3 to 35 fermions held together by anharmonic springs

N identical fermions move in the three-dimensional continuum at zero total momentum, with H = Σpᵢ²/2m + Σv(rᵢⱼ) over all pairs and v(r) = r² + r⁴. Units are ħ = m = 1. All have the same spin. Bound the bottom E of the spectrum for N = 3, 6, 7 and 35.

Bounds are rounded outwards (lower ones down, upper ones up), with each boson energy in the summary rounded up. Gaps come from the printed numbers.

Pairs. At zero total momentum H is the sum over pairs of ap² + v with a = 2/N (Hall–Post), so an even pair is above that operator's lowest even level, and an odd pair above its lowest odd one. Here every pair is odd.
Stars. H is also half the sum, over each choice of a central particle, of the others moving independently around it in ap² + v with a = 1/(N − 1) (Lévy-Leblond). They must fill its levels by Pauli's rule. Let Fₙ be the sum of the lowest n states; labels such as 1p count the levels within a partial wave. A spin state with n particles then contributes [(N − n)Fₙ + nFₙ₋₁]/2.
Upper bounds come from determinants of oscillator orbitals, the lowest being exp(−r²/2s), filled in the order x, y, z, xx, xy, xz, yy, …. With Q quanta, their internal kinetic energy is (Q + (3/2)(N − 1))/2s, and their potential energy is a sum of Talmi integrals Iₖ, the means of v in the densities r²ᵏ exp(−r²/2s). As v is convex in r², any tangent α + λr² lies below it, and that solvable problem bounds E from the same side (envelope theory).

N = 3. At a = 2/3 the even and odd levels are at least 3.635 and 6.528. So E ≥ 3 × 6.528 ≥ 19.58. At a = 1/2 the lowest states are at or above 3.057 (1s) and 5.475 (1p ×3), so E ≥ 1.5 F₂ = 1.5 × 8.532 ≥ 12.79. The determinant has Q = 2 and ⟨H⟩ = 2.5/s + 3I₁. At s = 0.207, I₀, I₁, … ≈ 1.2637, 2.5347, so ⟨H⟩ ≈ 12.077 + 7.604 and E ≤ 19.69. The tangent at r = 1.06 has α ≈ −1.262 and λ ≈ 3.247, so E ≥ 3α + 5√(6λ) ≥ 18.28.

N = 6. At a = 1/3 the even and odd levels are at least 2.401 and 4.282. So E ≥ 15 × 4.282 ≥ 64.23. At a = 1/5 the lowest states are at or above 1.777 (1s), 3.152 (1p ×3) and 4.643 (1d ×5), so E ≥ 3 F₅ = 3 × 15.876 ≥ 47.62. The determinant has Q = 7 and ⟨H⟩ = 7.25/s + (29/2)I₁ − 5I₂ + (11/2)I₃. At s = 0.152, I₀, I₁, … ≈ 0.8026, 1.569, 2.520, 3.655, so ⟨H⟩ ≈ 47.70 + 30.25 and E ≤ 77.95. The tangent at r = 0.988 has α ≈ −0.95286 and λ ≈ 2.9523, so E ≥ 15α + 14.5√(12λ) ≥ 72.01.

N = 7. At a = 2/7 the even and odd levels are at least 2.191 and 3.902. So E ≥ 21 × 3.902 ≥ 81.94. At a = 1/6 the lowest states are at or above 1.597 (1s), 2.828 (1p ×3) and 4.160 (1d ×5), so E ≥ 3.5 F₆ = 3.5 × 18.401 ≥ 64.40. The determinant has Q = 9 and ⟨H⟩ = 9/s + (157/8)I₁ − (31/4)I₂ + (73/8)I₃. At s = 0.143, I₀, I₁, … ≈ 0.73573, 1.4307, 2.2893, 3.3115, so ⟨H⟩ ≈ 62.94 + 40.55 and E ≤ 103.49. The tangent at r = 0.97 has α ≈ −0.8853 and λ ≈ 2.882, so E ≥ 21α + 18√(14λ) ≥ 95.74.

N = 35. At a = 2/35 the even and odd levels are at least 0.864 and 1.512. So E ≥ 595 × 1.512 ≥ 899.6. At a = 1/34 the lowest states are at or above 0.596 (1s), 1.035 (1p ×3), 1.501 (1d ×5), 1.547 (2s), 1.992 (1f ×7), 2.060 (2p ×3), 2.504 (1g ×9) and 2.591 (2d ×5), so E ≥ 17.5 F₃₄ = 17.5 × 68.368 ≥ 1196.4. The determinant has Q = 105 and ⟨H⟩ = 78/s + ⟨V⟩. At s = 0.07, ⟨H⟩ ≈ 1114.3 + 747.5 and E ≤ 1861.8. The tangent at r = 0.839 has α ≈ −0.49550 and λ ≈ 2.4078, so E ≥ 595α + 156√(70λ) ≥ 1730.4.

Summary. The first bound puts every pair in the even level. The gap is between the best lower bound and the upper one, relative to the trial state's kinetic energy.
N | no Pauli rule | parity | stars | envelope | upper bound | gap
3 | 10.90 | 19.58 | 12.79 | 18.28 | 19.69 | 0.91% (parity)
6 | 36.01 | 64.23 | 47.62 | 72.01 | 77.95 | 12% (envelope)
7 | 46.01 | 81.94 | 64.40 | 95.74 | 103.49 | 12% (envelope)
35 | 514.0 | 899.6 | 1196.4 | 1730.4 | 1861.8 | 12% (envelope)
Subtracting the energy of a Gaussian state of as many bosons proves that antisymmetry costs at least 19.58 − 10.97 = 8.61 for N = 3, 72.01 − 36.20 = 35.81 for N = 6, 95.74 − 46.25 = 49.49 for N = 7 and 1730.4 − 516.0 = 1214.4 for N = 35.